Rydberg blockade on a 9-site patch of the kagome lattice, at detuning Δ = 6

9 atoms sit on a triangular grid of spacing 1 (dots are empty):
 .   1   2   .
   .   3   .
 4   5   6   7
   8   .   9
A radius of 1.3 blockades 12 pairs: 1–2, 1–3, 2–3, 3–5, 3–6, 4–5, 4–8, 5–6, 5–8, 6–7, 6–9, 7–9. No such pair may be doubly excited. In units of half the Rabi frequency, H = −Σ σˣᵢ − Δk on the allowed configurations, where k counts excited atoms and Δ = 6. Bound the lowest energy E₀.

Bounds, including those on Hψ/ψ, ⟨k⟩ and the cliques' levels, are rounded outwards (lower ones down, upper ones up). Widths come from the printed bounds.

Keeping the blockade only inside the cliques {1,2,3}, {4,5,8}, {6,7,9} enlarges the space, which can only lower the energy. Each clique is then a superatom whose drive grows as √size, with lowest level −(6 + √(36 + 4×3))/2 > −6.465, so E₀ ≥ −3×6.465 = −19.395.

Off-diagonal elements are ≤ 0, so E₀ ≥ min Hψ/ψ for any ψ > 0 (Barta). The N(k) configurations with k excitations leave at most F(k) atoms free to be excited. Take ψ = 2.1ᵏ. Then Hψ/ψ (last column) is lowest for an excited set that leaves the most free:
k | N | such a set | its free atoms | F | −k/2.1 − 6k − 2.1F ≥
0 | 1 | {} | {1…9} | 9 | −18.9
1 | 9 | {1} | {4…9} | 6 | −19.08
2 | 24 | {1,4} | {6,7,9} | 3 | −19.26
3 | 20 | {1,4,6} | {} | 0 | −19.43
So this ψ gives E₀ ≥ −19.43. From above, ψ = 2.5ᵏ weights the rows by N×6.25ᵏ ≈ 1, 56.3, 938, 4883. The unrounded weights give ⟨k⟩ ≥ 2.8208, so E₀ ≤ −(6 + 2/2.5)⟨k⟩ ≤ −19.18.

Now let ψ be any function of k. Barta gives E₀ ≥ −19.4 if every ratio r(k) = ψ(k+1)/ψ(k) has F(k)r(k) ≤ 19.4 − 6k − k/r(k−1). Rounding each down:
  r(0) = 19.4/9 → 2.155
  r(1) = (19.4 − 6 − 1/2.155)/6 → 2.155
  r(2) = (19.4 − 12 − 2/2.155)/3 → 2.157
and finally 19.4 − 18 − 3/2.157 ≈ 0.0092 ≥ 0. This is a tridiagonal eigenproblem with squared off-diagonals (k+1)F(k) = 9, 12, 9. Rayleigh's upper bound replaces F(k) by its mean (k+1)N(k+1)/N(k), giving 9, 2²×24/9 ≈ 10.7, 3²×20/24 ≈ 7.50.

Barta's and Rayleigh's bounds, each optimized separately, with parameters counted after symmetry and widths relative to the 1.2492 that driving provably gains below −18:
  ψ(k), from the two tridiagonal eigenvalues (3 parameters): [−19.3924, −19.1823], 17%
  a factor per excited atom (2 parameters): [−19.3924, −19.2367], 12%
  × a function of k (4 parameters): [−19.3895, −19.2368], 12%
  × a factor per free atom (5 parameters): [−19.2569, −19.2492], 0.62%
  eigenvector (all 54 configurations): [−19.2493, −19.2492]

Eigenvectors also give E₀ ≥ −18.5468 at Δ = 5.75 and −19.9549 at 6.25. By concavity in Δ, the ground state's ⟨k⟩ lies between 4(19.2492 − 18.5468) = 2.8096 and 4(19.9549 − 19.2492) = 2.8228. So a measurement finds one of the 20 maximum independent sets with probability ≥ ⟨k⟩ − 2 ≥ 0.8096 (numerically 0.83).